Charge transfer with three strictly correlated electrons on 8 sites of a square lattice

A finite lattice model has three electrons, at most one per site. The sites are A (0,0), B (2,0), C (3,0), D (0,1), E (1,1), F (2,1), G (1,2), H (2,2):

  A   B C
  D E F
    G H

The Coulomb pair energy 120/r is rounded to w = 120, 85, 60, 54, 42, 40, 38 at squared distances r² = 1, 2, 4, 5, 8, 9, 10. For 0 ≤ x ≤ 0.6 the mean occupations are ρ = A 0.4, B 0.5, C 0.4, D 0.7 − x, E 0.2, F 0.2 + x, G 0.6 − x, H x. A plan is a mixture of configurations (lists of occupied sites) with these means, and V(x) is the least mean repulsion of any plan.

The pair energies are
   B   C   D   E   F   G   H
A 60  40 120  85  54  54  42
B    120  54  85 120  54  60
C         38  54  85  42  54
D            120  60  85  54
E                120 120  85
F                     85 120
G                        120

Lower bounds. For a potential u on the sites, let c be the least of repulsion minus summed u over the 56 configurations. Averaging over a plan gives V(x) ≥ c + Σ u_i ρ_i(x), a line of slope u_F + u_H − u_D − u_G. Each u below is optimal at the stated x, and a configuration that attains c is in brackets.
1. At x = 0, u = (51, 32, 0, 76, 78, 57, 35, 10) has c = 168 − 118 = 50 (ABG) and Σuρ = 137.6 − 44x, so V ≥ 187.6 − 44x.
2. At x = 0.6, u = (0, 84, 37, 4, 68, 138, 33, 74) has c = 162 − 158 = 4 (ABH) and Σuρ = 120.6 + 175x, so V ≥ 124.6 + 175x.
3. Lines 1 and 2 cross at x ≈ 0.29, where u = (0, 41, 4, 6, 68, 66, 20, 14) has c = 168 − 61 = 107 (ABG) and Σuρ = 65.1 + 54x, so V ≥ 172.1 + 54x.
4. Lines 1 and 3 cross at x ≈ 0.16, where u = (0, 41, 2, 25, 87, 66, 37, 12) has c = 168 − 78 = 90 (ABG) and Σuρ = 91.6 + 16x, so V ≥ 181.6 + 16x.
5. Lines 2 and 3 cross at x ≈ 0.39, where u = (0, 66, 19, 4, 68, 91, 33, 27) has c = 168 − 99 = 69 (ABG) and Σuρ = 95 + 81x, so V ≥ 164 + 81x.
6. Lines 2 and 5 cross at x ≈ 0.42, where u = (0, 66, 19, 4, 68, 120, 33, 56) has c = 162 − 122 = 40 (ABH) and Σuρ = 100.8 + 139x, so V ≥ 140.8 + 139x.

Upper bounds. At both ends, and wherever the highest line changes, a plan attains it:
x = 0: 0.5 BDG + 0.2 ACE + 0.1 ACG + 0.1 ADF + 0.1 CDF costs 0.5·193 + 0.2·179 + 0.1·136 + 0.1·234 + 0.1·183 = 187.6.
Lines 1 and 4, x = 6/60 = 0.1: 0.3 BDG + 0.2 ACE + 0.2 CDF + 0.1 ABG + 0.1 AFG + 0.1 BDH costs 0.3·193 + 0.2·179 + 0.2·183 + 0.1·168 + 0.1·193 + 0.1·168 = 183.2.
Lines 4 and 3, x = 9.5/38 = 0.25: 0.35 CDF + 0.25 ABG + 0.15 BEH + 0.1 AFG + 0.1 BDH + 0.05 ACE costs 0.35·183 + 0.25·168 + 0.15·230 + 0.1·193 + 0.1·168 + 0.05·179 = 185.6.
Lines 3 and 5, x = 8.1/27 = 0.3: 0.4 CDF + 0.2 ABG + 0.2 BEH + 0.1 ABH + 0.1 AFG costs 0.4·183 + 0.2·168 + 0.2·230 + 0.1·162 + 0.1·193 = 188.3.
Lines 5 and 6, x = 23.2/58 = 0.4: 0.3 CDF + 0.2 ABH + 0.2 BEH + 0.1 ACF + 0.1 AFG + 0.1 BFG costs 0.3·183 + 0.2·162 + 0.2·230 + 0.1·179 + 0.1·193 + 0.1·259 = 196.4.
Lines 6 and 2, x = 16.2/36 = 0.45: 0.25 CDF + 0.2 BEH + 0.15 ABH + 0.15 ACF + 0.15 BFG + 0.1 AFH costs 0.25·183 + 0.2·230 + 0.15·162 + 0.15·179 + 0.15·259 + 0.1·216 = 203.35.
x = 0.6: 0.3 ACF + 0.3 BFH + 0.2 BEH + 0.1 AFH + 0.1 CDF costs 0.3·179 + 0.3·300 + 0.2·230 + 0.1·216 + 0.1·183 = 229.6.
Mixing neighbouring plans attains it in between, so V is exact throughout. Its greatest sag below its end-to-end chord is 20.3, and relative to that the largest gap was 63% with 2 lines, 17% with 3, 12% with 4 and 5.5% with 5.

At a kink two potentials are optimal, so their difference stops a combination of counts n from fluctuating:
x | slope | in every optimal plan
0.1 | −44 → 16 | 7n(BEF) − 53n(AD) = −46
0.25 | 16 → 54 | 2n(CH) − 17n(G) − 19n(DE) = −17, and also n(DEG) = 1
0.3 | 54 → 81 | 25n(BF) + 15n(C) + 13n(GH) − 2n(D) = 38, and also n(BF) = 1
0.4 | 81 → 139 | n(FH) = 1
0.45 | 139 → 175 | n(BCFH) = 2
For any bias b between −44 and 16, V(x) − bx is least at x = 0.1.